Inner projections for two particles on a 4-sphere, with inverse-quartic repulsion

Two spin-½ fermions on the surface of a 4-sphere in ℝ⁵ have H = −½(∇₁² + ∇₂²) + V, with V = 1/r⁴ along the chord r, for unit radius. E is the second level of symmetry ¹P°, whose states are functions of r times z₁ + z₂.

Bounds are rounded outwards (lower ones down, upper ones up). Gaps come from the printed numbers.

Write the state as f(r) times the free state with orbital momenta 0 and 1. On f, H = 2 + K + V, and means ⟨…⟩ have the weight r³(4 − r²)² on [0, 2]. Here Krᵏ = ¼k(k + 8) rᵏ − k(k + 2) rᵏ⁻², so Kr = −3/r + (9/4)r and Kr² = −8 + 5r². Its levels are 0, 5, 12, 21, … ⟨Krᵏ⟩ = 0 and ⟨r⟩ = 128/105 give ⟨r⁻¹⟩ = 32/35, ⟨r²⟩ = 8/5, ⟨r³⟩ = 512/231, ⟨r⁴⟩ = 16/5, ⟨r⁵⟩ = 2048/429, ⟨r⁶⟩ = 256/35, ⟨r⁷⟩ = 8192/715 and ⟨r⁸⟩ = 128/7.

Schwarz's inequality gives V ≥ |g⟩⟨g|/⟨g²/V⟩ for any g. Choosing g = (K − ε)f makes this weaker repulsion solvable: it lifts as many of K's levels above ε as the quadratic form G = ⟨fg⟩ + ⟨g²/V⟩ has negative directions. Try f = 1 − (5/8)r², with Kf = 5 − (25/8)r² and 1/V = r⁴:
⟨f²⟩ = ⟨1 − (5/4)r² + (25/64)r⁴⟩ = 1 − 2 + 5/4 = 1/4
⟨r⁴f²⟩ = ⟨r⁴ − (5/4)r⁶ + (25/64)r⁸⟩ = 16/5 − 64/7 + 50/7 = 6/5.
So G = (6/5)(ε − 5)² − (1/4)(ε − 5), negative from 5.000 to 5.208. Hence E − 2 ≥ 5.208.

At ε = 6.93, one of two levels must be lifted:
f = 1 − 4.29r + 2.57r²
g = 12.87/r − 27.49 + 20.0772r − 4.9601r²
⟨fg⟩ ≈ ⟨12.87/r − 82.7023 + 171.0852r − 161.74059r² + 72.877233r³ − 12.747457r⁴⟩ ≈ −0.4225
⟨g²/V⟩ ≈ ⟨165.6369r² − 707.5926r³ + 1272.4872r⁴ − 1231.5174r⁵ + 675.80026r⁶ − 199.16984r⁷ + 24.602592r⁸⟩ ≈ 0.4173.
G ≈ −0.0052 < 0, so E − 2 ≥ 6.93. Bazley's projection on 2, 3, 4, 8 and 16 of K's eigenfunctions gives 5.433, 6.071, 6.574, 7.068 and 7.08442.

Building f from the first n of 1, r, r², …, with Rayleigh–Ritz in r, r², r³, …, encloses E − 2. Gaps are relative to V's shift of this level, about 2.09.
n | lower | upper | gap | time
3 | 6.93 | 7.23 | 14% | 10 ms
4 | 7.064 | 7.113 | 2.3% | 20 ms
6 | 7.072 | 7.092 | 0.96% | 20 ms
8 | 7.0842 | 7.0872 | 0.14% | 40 ms
12 | 7.08526 | 7.08552 | 0.012% | 80 ms
16 | 7.0853953 | 7.0854048 | 0.00045% | 0.11 s
24 | 7.08540123 | 7.08540143 | 9.6×10⁻⁶% | 0.25 s
So 9.08540123 ≤ E ≤ 9.08540143.